A one-dimensional cluster A₂BC with contact forces

The real line holds two bosons A of mass 9, one particle B of mass 1 and one particle C of mass 1. H = Σpᵢ²/2mᵢ + Σgᵢⱼδ(xᵢ − xⱼ) over six pairs (ħ = 1), where g(AA) = −1, g(AB) = −1, g(AC) = −2 and g(BC) = 1. Is A₂BC stable, and where is the bottom E of its spectrum?

Decimal bounds, including those on the margin of stability, are rounded outwards (lower ones down, upper ones up). Percentages come from the printed bounds.

A pair of reduced mass μ has the cusp exp(−κ|x|), with κ = −μg: κ(AA) = 1 × 9/2 = 9/2, κ(AB) = 1 × 9/10 = 9/10, κ(AC) = 2 × 9/10 = 9/5 and κ(BC) = −1 × 1/2 = −1/2. So A₂ is bound at −½ × 9/2 × 1 = −9/4, AB is bound at −½ × 9/10 × 1 = −9/20 and AC is bound at −½ × 9/5 × 2 = −9/5.

Hall–Post: the internal kinetic energy is the sum of the pairs' relative ones with weights (mᵢ + mⱼ)/20, and each weight divides that pair's energy. Dropping the BC repulsion leaves E ≥ −(9/4)/(9/10) − 2 × (9/20)/(1/2) − 2 × (9/5)/(1/2) = −23/2 = −11.5000.

Barta: E is at least the least Hψ/ψ of any positive ψ. The product ψ of the six cusps cancels every δ, and decays in each gap at the rate a = Σκ of the pairs spanning it. With vᵢ = −∂ᵢ ln ψ/mᵢ, the six orderings up to reflection have
ordering | a | v | Hψ/ψ = −Σ½mv² | probability
AABC | 36/5, 27/5, 31/10 | −4/5, 1/5, 23/10, 31/10 | −72/25 − 9/50 − 529/200 − 961/200 = −1051/100 | 0.0915
AACB | 36/5, 27/5, 13/10 | −4/5, 1/5, 41/10, 13/10 | −72/25 − 9/50 − 1681/200 − 169/200 = −1231/100 | 0.2183
ABAC | 36/5, 67/10, 31/10 | −4/5, 1/2, 2/5, 31/10 | −72/25 − 1/8 − 18/25 − 961/200 = −853/100 | 0.0738
ABCA | 36/5, 67/10, 36/5 | −4/5, 1/2, −1/2, 4/5 | −72/25 − 1/8 − 1/8 − 72/25 = −601/100 | 0.0318
ACAB | 36/5, 67/10, 13/10 | −4/5, 1/2, 3/5, 13/10 | −72/25 − 1/8 − 81/50 − 169/200 = −547/100 | 0.1759
BAAC | 13/10, 67/10, 31/10 | −13/10, −3/5, 2/5, 31/10 | −169/200 − 81/50 − 18/25 − 961/200 = −799/100 | 0.4087
The least value, in AACB, proves E ≥ −1231/100 = −12.3100. The probabilities go as 1/Πa, and averaging with their unrounded values gives E ≤ −69683/8012 ≤ −8.6973.

The v need not be a gradient. Squaring ∂ᵢ + mᵢvᵢ proves E ≥ −max Σ½mv² whenever the separation speeds of two neighbours, before and after their exchange, add up to at least −2g: 2 for AA, 2 for AB, 4 for AC and −2 for BC. The optimum rounds to this, with v reversed and negated in mirror images.
ordering | v | Σ½mv²
AABC | −0.77, 0.23, 2.18, 2.7 | 8.9273
AACB | −0.74, 0.26, 3.4, 0.88 | 8.9356
ABAC | −0.86, 0.43, 0.48, 2.99 | 8.9275
ABCA | −0.98, 0.5, −0.5, 0.99 | 8.98225
ACAB | −1.01, 0, 0.86, 1.38 | 8.87085
BAAC | −1.32, −0.61, 0.39, 3.38 | 8.9423
In BAAC, for instance, BA has 0.71 + 1.29 = 2 with ABAC, AA has 2 × 1 = 2 and AC has 2.99 + 1.01 = 4 with BACA. Hence E ≥ −8.98225.

For an upper bound, let the rate in a gap depend freely on the two groups that it separates: a = 7.4 for A–ABC, 1.2 for B–A₂C, 3.2 for C–A₂B, 4.9 for A₂–BC and 7.2 for AB–AC.
ordering | probability | v | Σ½mv² | contacts Σga
AABC | 0.0939 | −37/45, 5/18, 1.7, 3.2 | 9.954 | −7.4 − 4.9 + 3.2 = −9.1
AACB | 0.2503 | −37/45, 5/18, 3.7, 1.2 | 10.95 | −7.4 − 9.8 + 1.2 = −16
ABAC | 0.0639 | −37/45, 0.2, 4/9, 3.2 | 9.071 | −7.4 − 7.2 − 6.4 = −21
ABCA | 0.0276 | −37/45, 0.2, −0.2, 37/45 | 6.124 | −7.4 + 7.2 − 14.8 = −15
ACAB | 0.1704 | −37/45, 0.2, 2/3, 1.2 | 5.782 | −14.8 − 14.4 − 1.2 = −30.4
BAAC | 0.3939 | −1.2, −2/3, 4/9, 3.2 | 8.729 | −1.2 − 7.2 − 6.4 = −14.8
The unrounded entries give E ≤ −8.7755, and sums of 3, 8 and 24 such functions, with identical particles told apart and then symmetrized, give −8.7898, −8.8145 and −8.8260 (1.5 s).

Against E ≤ −8.8260, relative gaps are 30% for Hall–Post, 39% for Barta and 1.2% for the unrounded v, whose bound is −8.9287 (20 ms). Dropping the BC repulsion lowers that to −9.849. Uncertified, the optimum's multipliers (and the trial state) give probability 0.378 (0.383) to BAAC, 0.298 (0.264) to AACB and 0.140 (0.162) to ACAB, the trial state's three likeliest orderings, while ⟨δ⟩ is 5.24 (5.36) for AA, 1.17 (1.18) for AB, 2.75 (2.68) for AC and 0.71 (0.77) for BC.

The same bound on the fragments gives thresholds of at least −8.2037 for B + A₂C, at least −3.8623 for C + A₂B, −9/4 for AB + AC, −9/4 for A₂ + BC and at least −1.8690 for A + ABC. So A₂BC is stable, by at least 0.6223, or about 7.1% of |E|.